Ground-state energy in 5 dimensions of jellium with the inverse-cube repulsion 1/r³

Identical classical particles lie in 5 dimensions at mean density 1, with the pair energy v(r) = 1/r³. A uniform neutralizing background removes the k = 0 Fourier component. Bound e₀, the infimum of the energy per particle e over all periodic configurations, with any cell and any number of particles in it.

Bounds are rounded outwards (lower ones down, upper ones up). Gaps come from the printed bounds, and shares of the slack are rounded so that they add up.

The potential is a mixture of Gaussians, v = ∫ exp(−τr²) dμ with dμ = τ^(1/2) dτ/Γ(3/2). Each is positive and has a positive transform, so it contributes at least the larger of 0 and [(π/τ)^(5/2) − 1]/2, before the background is subtracted. So split v at τ = π into the narrow part s = Γ(3/2, πr²)/(Γ(3/2) r³) and the wide part w, with ŵ(k) = ∫₀^π (π/τ)^(5/2) exp(−π²k²/τ) dμ. Poisson summation gives
e = b + ½ Σ n s(r) + ½ Σ m ŵ(k),
where n is the mean number of partners at distance r, m ≥ 0 is the Bragg intensity at |k| > 0 (1 for each reciprocal vector of a lattice), and transforms use exp(−2πik·x). Both sums are nonnegative, as in Onsager's argument, so e₀ ≥ b = [−ŝ(0) − w(0)]/2 ≈ (−6.28319 − 4.18879)/2, which rounds down to −5.23599. Here v obeys Newton's theorem, so charges can be smeared over balls of unit volume instead. Their radius is a = 0.717365, and Lieb and Narnhofer's bound is −(25/14)/a³ ≥ −4.8372.

The lowest six of 8 crystals, with both sums taken over all shells and their tails bounded:
crystal | first two r (n) | ½ Σ n s | first two k (m) | ½ Σ m ŵ | e, at most
D₅ | 1.231 (40), 1.741 (90) | 0.24970 | 1.149 (10), 1.284 (32) | 0.23297 | −4.7533
D₅* | 1.149 (10), 1.284 (32) | 0.2560 | 1.231 (40), 1.741 (90) | 0.2279 | −4.7520
A₅⁺³ | 1.202 (30), 1.473 (30) | 0.2598 | 1.176 (20), 1.358 (30) | 0.2380 | −4.7381
A₅⁺² | 1.176 (20), 1.358 (30) | 0.2617 | 1.202 (30), 1.473 (30) | 0.2365 | −4.7377
A₅ | 1.182 (30), 1.672 (90) | 0.2988 | 1.092 (12), 1.381 (30) | 0.2891 | −4.6480
A₅* | 1.092 (12), 1.381 (30) | 0.32157 | 1.182 (30), 1.672 (90) | 0.27095 | −4.6434

The sums can't both be small. For any radial Schwartz function g, Σ n g(r) − Σ m ĝ(k) = ĝ(0) − g(0), so g ≤ s and ĝ ≥ −ŵ give Cohn and Kumar's bound e₀ ≥ b + [ĝ(0) − g(0)]/2. One shell, the same in r and k, satisfies this identity for every cubic in x = πr² times e⁻ˣ if 8x² − 54x + 63 = 0 and n = m = eˣ/((4/5)x − 1). The larger root is x = 5.250, so r = 1.2927 and n = 59.55. A cubic can thus gain at most (59.55/2)(0.006833 + 0.006280), which rounds up to 0.391. With x = πr² and y = πk², the transform takes x, x², x³ times e⁻ˣ to 2.5 − y, 8.75 − 7y + y², 39.375 − 47.25y + 13.5y² − y³ times e⁻ʸ. So
g = (−0.308 + 0.083x + 0.2x² − 0.03x³) e⁻ˣ has
ĝ = (0.46825 − 0.0655y − 0.205y² + 0.03y³) e⁻ʸ.
Interval arithmetic proves both inequalities for this pair, which gains 0.388125: e₀ ≥ −4.848.

Optimized polynomials, verified in the same way. Gaps are relative to the correlation energy, 4.753, by which the upper bound undercuts the 0 of uncorrelated particles. The shells (uncertified) are the first with a weight over 0.001 in the relaxed optimum, the cheapest n, m ≥ 0 that obey Poisson's formula to that degree. No configuration need have them.
degree | r (n) | k (m) | lower bound | gap | seconds
3 | 1.293 (59.6) | 1.293 (59.6) | −4.8456 | 1.9% | 0.06
7 | 1.265 (49.9), 1.967 (270) | 1.265 (49.9), 1.967 (270) | −4.8087 | 1.2% | 0.09
11 | 1.262 (48.9), 1.929 (217) | 1.262 (48.9), 1.929 (217) | −4.8046 | 1.1% | 0.1
19 | 1.261 (48.6), 1.915 (199) | 1.261 (48.6), 1.915 (199) | −4.8034 | 1.1% | 0.1
31 | 1.261 (48.6), 1.915 (198) | 1.261 (48.6), 1.915 (198) | −4.8034 | 1.1% | 0.2
So −4.8034 ≤ e₀ ≤ −4.7533.

On the D₅ crystal, the slack n (s − g)/2 or m (ŵ + ĝ)/2 of the last g is shared as 7.2% at r = 1.231, 17.1% at r = 1.741, 2.8% at r = 2.132, 40.3% at k = 1.149, 2.3% at k = 1.284, 27.0% at k = 1.625 and 3.3% farther out.

With the g of degree 31, Σ n (s − g) is at most twice the gap of 0.0501 in any configuration at least as good as the best crystal here. For r ≤ 1, s − g ≥ 0.05, so a particle averages at most 2.1 partners there, where an ideal gas has 5.3.